Bound states of a waveguide link with two leads

· · · A · · ·
· · · B C · ·
· · · · D · ·
· E F · G · ↑
H I J K L M N
· O · P · · ↓

The lettered columns are 2, 2, 2, 2, 1, 1 and 2 wide, and the rows, from the top, 2, 2, 2, 2, 2 and 1 high. Each arrow continues its row or column to infinity. With hard walls, bound the eigenvalues λₙ of −∇² below the continuum.

Bounds are rounded outwards (lower ones down, upper ones up). Gaps and binding energies come from the printed numbers.

The leads are 2 wide, so the continuum's edge is π²/4 = 2.467401. Cutting off the leads and separating these pieces, with Neumann conditions on all sides that aren't entirely wall, can only lower any level that lies below the edge:

piece | size | hard on | levels/π²
AB | 2×4 | left, bottom, top | (1/4)² + (1/4)² = 1/8; too high: (1/4)² + (1/2)² = 5/16
CDG | 1×6 | right, top | too high: (1/2)² + (1/12)² = 37/144
EF | 4×2 | left, right, top | (1/4)² + (1/4)² = 1/8; too high: (1/2)² + (1/4)² = 5/16
H | 2×2 | left, bottom, top | too high: (1/4)² + (1/2)² = 5/16
IJKLMN | 10×2 | right | (1/20)² + 0 = 1/400; (3/20)² + 0 = 9/400; (1/4)² + 0 = 1/16; (7/20)² + 0 = 49/400; (9/20)² + 0 = 81/400; too high: (1/20)² + (1/2)² = 101/400
O, P | 2×1 | left, right, bottom | too high: (1/2)² + (1/2)² = 1/2

With seven values below 1/4, at most seven levels lie there. Hard walls around EFIJ (4×4, with 1/8) prove at least one.

Cut each lead off. A hard wall at the cut raises the levels. A Robin wall with the coefficient κ = √(t − ε), where t is that lead's threshold, can only lower any level that lies below the energy ε. With ε at the edge, finite elements (Lehmann–Goerisch from below, Ritz from above) bracket the count:

lead kept, in widths | Robin levels ≥ | hard levels ≤ | count | time
0 | 1.046, 1.526, 2.013, 2.291, 2.517 | 1.047, 1.991, 2.276, 2.519 | 3 to 4 | 0.6 s
1/2 | 1.046, 1.854, 2.034, 2.293, 2.517 | 1.047, 1.956, 2.152, 2.323, 2.519 | 4 | 0.7 s
3/2 | 1.046, 1.910, 2.061, 2.297, 2.518 | 1.047, 1.917, 2.070, 2.301, 2.519 | 4 | 0.8 s

Putting ε at each level gives the lower bounds below, and trial tails that decay at the rate κ give the upper ones. Binding is the edge minus the upper bound.

n | κ | lower | upper | binding/edge | gap/binding
1 | 1.191 | 1.04655 | 1.04657 | 57.6% | 0.0014%
2 | 0.7439 | 1.91375 | 1.91382 | 22.4% | 0.013%
3 | 0.6342 | 2.06489 | 2.06503 | 16.3% | 0.035%
4 | 0.4106 | 2.29862 | 2.29876 | 6.83% | 0.083%

So exactly four levels lie below the edge. The maps give the trial probabilities in percent (uncertified), with the sign of ψ, or ± where both signs matter.

n = 1, with under 1% in the leads:
 ·  ·  · <1  ·  ·  ·
 ·  ·  · <1 <1  ·  ·
 ·  ·  ·  · <1  ·  ·
 · 19 18  · <1  ·  ·
 1 34 26  1 <1 <1 <1
 ·  1  · <1  ·  ·  ·

n = 2, with 11% in the leads:
  ·   ·   ·  <1   ·   ·   ·
  ·   ·   ·  <1  <1   ·   ·
  ·   ·   ·   ·  <1   ·   ·
  ·  −1  <1   ·  <1   ·   ·
 −1  −3  +5 +23 +10 +11 +33
  ·  <1   ·  +2   ·   ·   ·

n = 3, with 11% in the leads:
  ·   ·   ·  <1   ·   ·   ·
  ·   ·   ·  <1  <1   ·   ·
  ·   ·   ·   ·  <1   ·   ·
  ·  +1  −3   ·  <1   ·   ·
 +3 +14 −13 −23  −1  +3 +25
  ·  +1   ·  −2   ·   ·   ·

n = 4, with 3% in the leads:
  ·   ·   ·  <1   ·   ·   ·
  ·   ·   ·  <1  <1   ·   ·
  ·   ·   ·   ·  <1   ·   ·
  ·  −7 −20   ·  <1   ·   ·
 +8 +30  ±4 +16  +4  <1  −3
  ·  +3   ·  +2   ·   ·   ·